Fermions at fillings 1/9, 3/10 and 3/7 of the n = 2 Landau level, with dipolar repulsion

Spin-polarized fermions on the infinite plane are confined to the n = 2 Landau level, with ν particles per flux quantum. Lengths are in magnetic lengths. Parallel dipoles stand side by side in a frozen Gaussian transverse state with oscillator length 0.15. The net contact term is tuned to zero, and the rest falls as 1/r³. The pair potential is v(r) = (4/√π) ∫₀^∞ s² exp(−s²r²) ds/(1 + 0.045s²)^(3/2). The level's form factor is F = 1 − x + (1/8)x², with x = k². We bound ε, the least interaction energy per particle less the uniform mean field, in this projected model.

Bounds are rounded outwards: lower ones and their terms down, and upper ones (the trial states' energies) up. Gaps and percentages come from the printed numbers.

The guiding centres Rⱼ have a structure factor s = ⟨|Σⱼ exp(ik·Rⱼ)|²⟩/N ≥ 0, averaged over angles and without the mean density's peak. Write x = k² and [f] = ∫s f exp(−x/2) dx. A particle has on average aₘ = 2ν − 2(−1)ᵐ + [Lₘ] ≥ 0 partners of relative angular momentum m, with Laguerre's Lₘ(x). The statistics make aₘ = 0 for even m. With U = (1 − x + (1/8)x²)² v̂/(4π), ε = ε₀ + [U]/2, where ε₀ = −½∫U exp(−x/2) dx = −1.676464, rounded down. Since s ≥ 0, any W ≤ U has [W] ≤ [U]. A certificate is a W whose moment the constraints bound from below. Interval arithmetic proves each inequality for all x > 0.

Those are the pair constraints. For three-fermion operators O, ⟨O†O + OO†⟩ ≥ 0 gives matrix conditions on the same unknowns. T2 is for a pair with odd m and a hole with angular momentum j about it, up to some m + j. Its diagonal is aₘ/4 + [ψ] ≥ 1, where ψ = 2(i!/(i + l)!) xˡ Lᵢ⁽ˡ⁾(x)² exp(−x/2), i = min(m, j) and l = |m − j|. T1 is for three particles, up to some total angular momentum, and starts with 3a₁ + a₃ ≥ 16 − 16/(3ν).

ν = 1/9.
W = 0.74L₀ + 0.05L₁ + 0.44L₂ + 0.11L₃ + 0.61L₄ + 0.07L₅ = 2.02 − 4.05x + 5.13x²/2 − 3.25x³/6 + 0.96x⁴/24 − 0.07x⁵/120 ≤ U

x | 0.5 | 1.1 | 2 | 4.9 | 7 | 12.9
U | 0.659 | 0.006 | 0.514 | 1.449 | 0.026 | 114
W | 0.571 | 0.005 | 0.468 | 1.446 | −0.201 | 113

So [W] = 3.12 − 4.04ν + 0.05a₁ + 0.11a₃ + 0.07a₅, and ε ≥ −1.676464 + 1.335555 = −0.340909.

ν = 3/10. Use T2 for m = 3 and j = 2, with ψ = (2/3)x(3 − 3x + (1/2)x²)² exp(−x/2). The optimum with pair constraints alone violates it, with a₃/4 + [ψ] = 0.880.
W = 0.674L₀ + 0.397L₂ + 0.0925L₃ + 0.597L₄ + 0.058L₅ + 0.05ψ = 1.8185 − 3.7495x + 4.8365x²/2 − 3.0605x³/6 + 0.887x⁴/24 − 0.058x⁵/120 + 0.05ψ ≤ U

x | 0.5 | 1 | 1.6 | 2.7 | 4 | 6.4 | 10 | 15
U | 0.659 | 0.035 | 0.166 | 1.230 | 1.860 | 0.133 | 18.81 | 274
W | 0.521 | 0.019 | 0.164 | 1.228 | 1.852 | 0.133 | 18.50 | 274

So [W] = 3.085 − 3.637ν + 0.08a₃ + 0.058a₅ + 0.05(a₃/4 + [ψ] − 1), and ε ≥ −1.6765 + 0.9969 = −0.6796.

ν = 3/7. Use T2 for m = 1 and j = 1, with ψ = 2(1 − x)² exp(−x/2). The optimum with pair constraints alone violates it, with a₁/4 + [ψ] = 0.757.
W = 0.535L₀ + 0.05825L₁ + 0.352L₂ + 0.545L₄ + 0.041L₅ + 0.233ψ = 49/32 − 3.14725x + 4.032x²/2 − 2.59x³/6 + 0.75x⁴/24 − 0.041x⁵/120 + 0.233ψ ≤ U

x | 0.5 | 1 | 1.6 | 4 | 7 | 10 | 16.6
U | 0.659 | 0.035 | 0.166 | 1.860 | 0.026 | 18.81 | 473
W | 0.500 | −0.001 | 0.165 | 1.789 | 0.018 | 18.58 | 473

So [W] = 2.8985 − (49/16)ν + 0.041a₅ + 0.233(a₁/4 + [ψ] − 1), and ε ≥ −1.67647 + 0.79300 = −0.88347.

Upper bounds come from Hartree–Fock states. Uniform occupation gives νε₀, and each density wave adds its direct energy less its exchange. Each crystal starts as named and is iterated towards self-consistency, which changes its pattern where marked. Two crystals that converged poorly are left out.

State | ν = 1/9 | ν = 3/10 | ν = 3/7
uniform occupation | −0.18627 | −0.502 | −0.7184
stripes | −0.25686 (period 6) | −0.595 (period 6.1) | −0.8089 (period 6.3)
triangular Wigner crystal | −0.27931 | −0.540 | –
triangular crystal of 2-particle bubbles | −0.26668 (relaxed to a honeycomb) | −0.618 | −0.7864
triangular crystal of 3-particle bubbles | – | −0.598 | −0.8080
triangular crystal of 4-particle bubbles | – | – | −0.7952

Optimized lower bounds follow, first from the pair constraints up to a given m, and last with one group of them left out.

Constraints | ν = 1/9 | ν = 3/10 | ν = 3/7 | Time
s ≥ 0 alone | −1.67647 | −1.677 | −1.6765 | –
m ≤ 1 | −1.67647 | −1.677 | −1.6765 | 0.09 s
m ≤ 3 | −1.67647 | −1.677 | −1.6765 | 0.07 s
m ≤ 5 | −0.33506 | −0.685 | −0.9065 | 0.04 s
m ≤ 7 | −0.29102 | −0.675 | −0.9052 | 0.04 s
m ≤ 11 | −0.28240 | −0.673 | −0.9029 | 0.07 s
m ≤ 15 | −0.28188 | −0.672 | −0.9022 | 0.09 s
m ≤ 19 | −0.28187 | −0.672 | −0.9022 | 0.1 s
pairs and T1 to 15 | −0.28187 | −0.672 | −0.8682 | 0.2 s
pairs and T2 to 4 | −0.28187 | −0.672 | −0.8800 | 0.1 s
pairs and T2 to 10 | −0.28187 | −0.667 | −0.8649 | 0.3 s
pairs and T1 to 15 and T2 to 16 | −0.28185 | −0.663 | −0.8516 | 0.8 s
m ≤ 19 without the statistics' zeros | −0.28188 | −0.675 | −0.9052 | –
m ≤ 19 without aₘ ≥ 0 | −0.48692 | −0.740 | −0.9118 | –

With gaps relative to the best trial state's gain over uniform occupation:
At ν = 1/9, −0.28185 ≤ ε ≤ −0.27931 (2.7%); T1 and T2 close 0.78% of the gap that pairs leave.
At ν = 3/10, −0.663 ≤ ε ≤ −0.618 (39%); T1 and T2 close 17% of the gap that pairs leave.
At ν = 3/7, −0.8516 ≤ ε ≤ −0.8089 (47%); T1 and T2 close 54% of the gap that pairs leave.

The first amplitudes at the relaxations' optima are uncertified, and 0 means under 0.0005.

m | 1 | 3 | 5 | 7
pseudopotential Vₘ | 0.129 | 0.166 | 0.115 | 0.0225
ν = 1/9: aₘ with pair constraints | 0 | 0 | 0 | 0
with T1 and T2 | 0 | 0 | 0 | 0
in the best trial state | 0 | 0.0006 | 0.01 | 0.06
ν = 3/10: aₘ with pair constraints | 0.75 | 0 | 0 | 2.84
with T1 and T2 | 0.98 | 0 | 0 | 3.01
in the best trial state | 1.02 | 0.20 | 0.73 | 1.33
ν = 3/7: aₘ with pair constraints | 1.89 | 0.15 | 0 | 5.05
with T1 and T2 | 1.59 | 0.81 | 0.50 | 3.33
in the best trial state | 1.67 | 0.97 | 1.20 | 1.63